Local-energy lower bounds in the M = 0⁺ sector of charges −2, −1, +4 with masses 1, 2, ∞ in a plane

Particles 1, 2 and 3 have charges −2, −1, +4 and masses 1, 2, ∞, and move in a continuous plane, with 1/r potentials. With ħ = 1,
H = p₁²/2 + p₂²/4 − 8/r₁ − 4/r₂ + 2/r₁₂,
where r₁ and r₂ are measured from particle 3.
The M = 0⁺ sector has angular momentum 0 and even parity under reflection. Its continuum starts at E∞ = −128, the 1s energy of the pair (1, 3). Bound the bottom E₁ of its spectrum from below without knowing any higher level, with gaps relative to the binding energy B = E∞ − E₁.

Bounds and the final range are rounded outwards (lower ends down, upper ends up). Gaps come from the printed numbers.

Barta's inequality. Take φ = exp(−S), which needn't be normalizable. Writing ψ = φf gives ⟨H⟩ = ∫ |φ|² Σᵢ|∇ᵢf|²/(2mᵢ) + ⟨Hφ/φ⟩, so E₁ is at least the infimum of the local energy Hφ/φ = V + Σᵢ(ΔᵢS − |∇ᵢS|²)/(2mᵢ). The poles of the potential V cancel if S's slope in each distance is exactly that pair's reduced mass times its attraction, divided by ½ (in a plane), here 1 × 8/0.5, 2 × 4/0.5 and −(2/3) × 2/0.5. That gives S₀ = 16r₁ + 16r₂ − (8/3)r₁₂ and, with θᵢ the angle at particle i,
Hφ/φ = −592/3 + (128/3) cos θ₁ + (64/3) cos θ₂.
This is least on a straight line, since a stationary triangle would need all three cosines' coefficients to share a strict sign. With particle 1, 2 or 3 in the middle it is −656/3, −176 or −400/3, so E₁ ≥ −656/3. Dropping the repulsion gives −192, which is better. From above, 126 Hylleraas terms give E₁ ≤ −157.983, which sets the scale B ≈ 29.98.

Cubic corrections. Take S = S₀ + P/(ℓ² + r₁² + r₂²) with ℓ = 0.2, where the cubic P leaves those slopes unchanged wherever two particles meet. Hφ/φ is concave in P, so the best P solves a convex problem. Its terms were dropped one at a time, always the one least missed on a sample of triangles. The table admits them in the reverse order, and gives the best bound so far:
term added | E₁ ≥ | gap/B
r₂(r₁² − r₁₂²) | −656/3 | 2.0
r₁₂² | −203.9 | 1.5
r₁³ | −192.8 | 1.2
r₂³ | −190.9 | 1.1
r₁₂³ | −184.2 | 0.87
r₁(r₂² − r₁₂²) | −183.2 | 0.84
[r₁r₂(r₁ + r₂ − r₁₂) + r₁₂(r₁² + r₂²)/2] | −180.4 | 0.75
r₁² | −179.7 | 0.72
r₁₂(r₁² − r₂²) | −178.1 | 0.67
r₂² | −178 | 0.67
With all the terms, ℓ = 0.01 gives −189, ℓ = 0.03 gives −185, ℓ = 0.07 gives −181 and ℓ = 0.4 gives −180.8.

Certificates. Clearing denominators turns Hφ/φ − E into a polynomial of degree 11, and its Bernstein coefficients are checked to be nonnegative on boxes of size and shape that cover all triangles, however large. With P's coefficients rounded, which can cost a little,
P = 0.2r₁₂² − 1.6r₂(r₁² − r₁₂²) proves E₁ ≥ −204.2;
P = 0.56r₁₂² − 1.9r₁³ − 5.2r₂³ − 1.5r₁₂³ − 2.6r₂(r₁² − r₁₂²) proves E₁ ≥ −184.7;
P = 0.428r₁² + 0.424r₁₂² − 4.12r₁³ − 6.72r₂³ − 2.28r₁₂³ − 2.65r₁(r₂² − r₁₂²) − 2.22r₂(r₁² − r₁₂²) − 2.51r₁₂(r₁² − r₂²) + 2.2[r₁r₂(r₁ + r₂ − r₁₂) + r₁₂(r₁² + r₂²)/2] proves E₁ ≥ −178.3. On a few triangles, the local energy of S₀ compares as follows with that for the last P, whose three parts use the unrounded slopes:
r₁, r₂, r₁₂ | Hφ/φ for S₀ | S's three slopes | V | terms linear in S | quadratic term | Hφ/φ
0.07, 0.14, 0.14 | −168 | 15.6, 12.3, −0.0945 | −129 | 118 | −158 | −169
0.07, 0.14, 0.21 | −133 | 15.7, 13.4, −0.695 | −133 | 111 | −152 | −174
0.07, 0.35, 0.42 | −133 | 16.3, 10.8, −0.639 | −120.95 | 114.71 | −148.48 | −154.72
0.14, 0.07, 0.07 | −176 | 13.9, 14.8, −1.61 | −85.7 | 66.7 | −143.5 | −162.5
0.14, 0.21, 0.28 | −149 | 14.3, 12.1, −0.382 | −69 | 42 | −134 | −161
0.14, 0.7, 0.7 | −172 | 16.1, 10.1, −0.00534 | −60 | 56 | −155 | −159
0.28, 0.35, 0.07 | −219 | 15.6, 10.1, −1.19 | −11 | 33 | −162 | −140
0.35, 0.14, 0.28 | −165 | 11.1, 16.0, −1.65 | −44 | 30 | −114 | −128

What holds the cubic bound down at ℓ = 0.2. The dual optimum (uncertified) is a distribution over the triangles where Hφ/φ is least. Each row merges nearby triangles and shows the heaviest:
weight | r₁, r₂, r₁₂
43% | 0.074, 0.116, 0.168
25% | 0.0331, 0.0331, ≈ 0 (flat)
14% | 0.0879, 0.0113, 0.0766 (flat)
6% | infinitely large, as ≈ 0 : 1.00 : 1.00 (flat)
6% | ≈ 0, 0.0811, 0.0811 (flat)
6% | infinitely large, as 1.00 : 1.00 : ≈ 0 (flat)
< 1% | all others

Higher degrees. Take S = S₀ + P/(ℓ² + r₁² + r₂²)ⁿ, with P of degree 2n + 1 and ℓ from a coarse scan:
n | coefficients | ℓ | E₁ ≥ | gap/B | seconds
1 | 10 | 0.2 | −178 | 0.67 | 2
2 | 40 | 0.1 | −162.07 | 0.14 | 10
3 | 98 | 0.07 | −158.948 | 0.032 | 40
So −158.948 ≤ E₁ ≤ −157.983. The binding energy lies between 29.983 and 30.948.